Torsional levels of 4-hydroxypyrimidine

Let φ be the N–C–O–H dihedral angle of 4-hydroxypyrimidine (SMILES Oc1ccncn1). In cm⁻¹, on 2π-periodic functions,

H = −F d²/dφ² + V, F = 21.1, V = 2170 − 847 cos φ − 1268 cos 2φ − 55 cos 3φ.

V was fitted to MP2/def2-TZVP energies along a relaxed scan (rms error 6 cm⁻¹), and F to the inverse reduced moment of inertia; the rounded numbers define H. Let E₀ < E₁ < … be the levels whose states are even in φ. Bound the ground level E₀ and the spacings above it, and find what they prove about the shape of 4-hydroxypyrimidine. All claims are about this model, not about experiment.

Bounds, including derived ones, the tabulated min U and any figure marked "at least", are rounded outwards (lower ones down, upper ones up). Percentages come from the printed numbers.

Between 0° and 180°, V peaks at 98° (3484.4). The well at 0° has V = 0.00 and V″ = 6414.0, so its harmonic quantum is √(2·21.1·6414.0) = 520.26 and its harmonic ground level 260.13. The well at 180° has V = 1804.00 and V″ = 3730.0, so its harmonic quantum is √(2·21.1·3730.0) = 396.74 and its harmonic ground level 2002.37.

For any S(φ), Barta's inequality with exp S gives E₀ ≥ min U, where U = V − 21.1(S″ + S′²). A cosine series S makes U a polynomial in cos φ, whose minimum is checked by Sturm's theorem.

S = 12.0638 cos φ gives U ≈ 634.603 − 592.454 cos φ + 267.397 cos 2φ − 55.000 cos 3φ, with the minima 254.546 at 0° and 254.561 at 44°.

S = 11.98196 cos φ + 0.023187 cos 2φ gives a U with the minima 254.77634 at 0° and 254.77635 at 20°.

S = 12.201989 cos φ − 0.0651839 cos 2φ + 0.0148769 cos 3φ gives a U with the minima 254.785434 at 8° and 254.785489 at 27°.

cosines in S | best min U found | distance to the upper bound 254.785865, relative to the zero-point energy 255 | time
1 | 254.54 | 0.096% | 80 ms
2 | 254.7763 | 0.0038% | 100 ms
3 | 254.78543 | 0.00017% | 200 ms

Excited levels need another argument. Keep cos mφ for m ≤ M. Within the omitted waves H ≥ 21.1m², and only the first 3 of them couple back, so a finite matrix bounds every level from below. That floor passes E₂ only from m ≈ √(1997/21.1) = 9.7. The upper ends are Ritz values, and the results after this table use M = 24. Rows that would repeat the one above are left out.

M | E₀ | E₂ | time
4 | [−51, 344] | [634, 2105] | 5 ms
8 | [252.6, 256.3] | [1573, 1997] | 7 ms
12 | [254.7841, 254.7889] | [1996.84716, 1996.84736] | 8 ms
16 | [254.785864, 254.785866] | [1996.847285, 1996.847286] | 10 ms
20 | [254.785864, 254.785865] | [1996.847285, 1996.847286] | 10 ms

In this table Barta's bound with 3 cosines is passed at M = 16. The lowest harmonic level, 260.13, is too high by at least 5.3.

With E₁ in [1228.7513, 1228.7514], the spacing E₁ − E₀ is 973.96 to 973.97. The same truncation works in the other sector, where the bounds are subtracted before rounding. Among sin mφ, the lowest level is 498.45 to 498.46 above E₀. E₀ is about 3229.6 below the lowest peak, at 98°.

Which levels belong to the well at 180°? A Ritz vector's residual, over the certified distance to the neighbouring levels, bounds the error in any probability (Davis–Kahan), here by 2×10⁻⁷. The weights from 98° to 180°, with its symmetric images, are:

level | energy | weight
E₀ | [254.785864, 254.785865] | ≤ 0.001
E₁ | [1228.7513, 1228.7514] | ≤ 0.001
E₂ | [1996.847285, 1996.847286] | ≥ 0.999

So E₂ is the first of these levels to lie mostly in that range, and it is below the well's rim, 3484.4. That conformer of 4-hydroxypyrimidine is 1742.0 to 1742.1 cm⁻¹ above the ground level. Against the well at 0°, the minima alone would say 1804.00, and the harmonic levels 1742.24.

Gaps and ratios use the printed bounds unless stated. Intermediate decimals and uncertified values are each rounded from full precision.